Two atoms in a one-dimensional trap with a point barrier

Atoms A and B of masses 3 and 4 move on a continuous line, each in a harmonic trap with ħ = ω = 1, at whose centre sits a fixed point barrier C. Pairs repel by gδ(x − x′), with g(AB) = 5, g(AC) = 10 and g(BC) = 3. E is the lowest level of even parity.

Bounds are rounded outwards (lower ones down, upper ones up). Gaps come from the printed numbers.

In mass-scaled coordinates this is a plane oscillator, where a pair of reduced mass μ makes a δ line of strength γ = g√μ: 5√(12/7) = 6.5465 for AB, 10√3 = 17.321 for AC and 3√4 = 6.0000 for BC. Each ordering fills a wedge of angle φ, with cos²φ = (12/7) × 3/3² = 4/7 (40.89°) for BAC, cos²φ = (12/7) × 4/4² = 3/7 (49.11°) for ABC and φ = 90° for ACB. Free levels are 1, 3, 3, 3, 5, 5, 5, 5, …, and hard cores on all three pairs give 1 + 180°/90.00° in ACB, so 1 ≤ E ≤ 3.

In the free state with (0, 0) quanta along and across AB, √π V = 6.5465 + 17.321 + 6.0000 ≈ 29.868, so first order estimates 1 + 29.868/√π = 17.851, beyond even the hard-core value.

Weinstein weakens each line by letting it act on only n Hermite modes. With G their free resolvent, each negative eigenvalue of 1/γ + G(ε) is a level lifted above ε. Take ε = 2.39 and the mode exp(−x²/2), which leaves 1.89 for the motion across. On one line G = Γ(−0.695)/2Γ(−0.195) = 0.3560. Between lines √π G = Σⱼ C(2j, j) 4⁻ʲ cos²ʲφ/(2j + 1 − ε):
AB and AC: −1/1.39 + (2/7)/0.61 + (6/49)/2.61 + (20/343)/4.61 + (10/343)/6.61 + …, so the whole series gives G = −0.1038
AB and BC: −1/1.39 + (3/14)/0.61 + (27/392)/2.61 + (135/5488)/4.61 + 0.00922/6.61 + …, so G = −0.1887
AC and BC: −1/1.39, so G = −0.4059.
On AB, AC and BC, 1/γ + G = [[0.1528 + 0.3560, −0.1038, −0.1887], [−0.1038, 0.0577 + 0.3560, −0.4059], [−0.1887, −0.4059, 0.1667 + 0.3560]], with eigenvalues −0.020, 0.571 and 0.894. Of one free level under 2.39, none can stay, so E ≥ 2.39. At 2.44, [[0.567, −0.065, −0.157], [−0.065, 0.472, −0.392], [−0.157, −0.392, 0.581]] lifts zero of one, too few.

Rayleigh–Ritz with polynomials in each wedge's polar coordinates gives upper bounds. Gaps are relative to the shift from 1, about 1.88.
n | trial functions | lower | upper | gap | time
1 | hard cores | 2.39 | 3.00 | 32% | 70 ms
2 | 19 | 2.845 | 2.884 | 2.1% | 80 ms
4 | 61 | 2.8712 | 2.8753 | 0.22% | 0.11 s
8 | 127 | 2.87435 | 2.87521 | 0.046% | 0.18 s
16 | 271 | 2.87498 | 2.87520 | 0.012% | 0.46 s
32 | 433 | 2.875139 | 2.875199 | 0.0032% | 1.3 s
So 2.875139 ≤ E ≤ 2.875199. Eight modes give 2.761 without AB (whose trial ⟨V⟩ is 0.004), 2.251 without AC (whose trial ⟨V⟩ is 0.032) and 2.222 without BC (whose trial ⟨V⟩ is 0.089).

The same methods enclose the other low levels of this symmetry.
level | free | bounds (lower at n = 8) | all cores hard
second | 3 | [4.241551, 4.241592] | 1 + 180°/49.11° ≈ 4.665 in ABC
third | 3 | [4.8399, 4.8413] | 3 + 180°/90.00° ≈ 5.000 in ACB
fourth | 3 | [4.8468, 4.8486] | 1 + 360°/90.00° ≈ 5.000 in ACB
fifth | 5 | [5.155216, 5.155222] | 1 + 180°/40.89° ≈ 5.402 in BAC
sixth | 5 | [6.17636, 6.17652] | 3 + 180°/49.11° ≈ 6.665 in ABC

Scaling all couplings:
g(AB), g(AC), g(BC) | lower at n = 16 | upper
0.5, 1, 0.3 | 2.01082 | 2.01105
2.5, 5, 1.5 | 2.74999 | 2.75029
10, 20, 6 | 2.93720 | 2.93738
50, 100, 30 | 2.98723 | 2.98738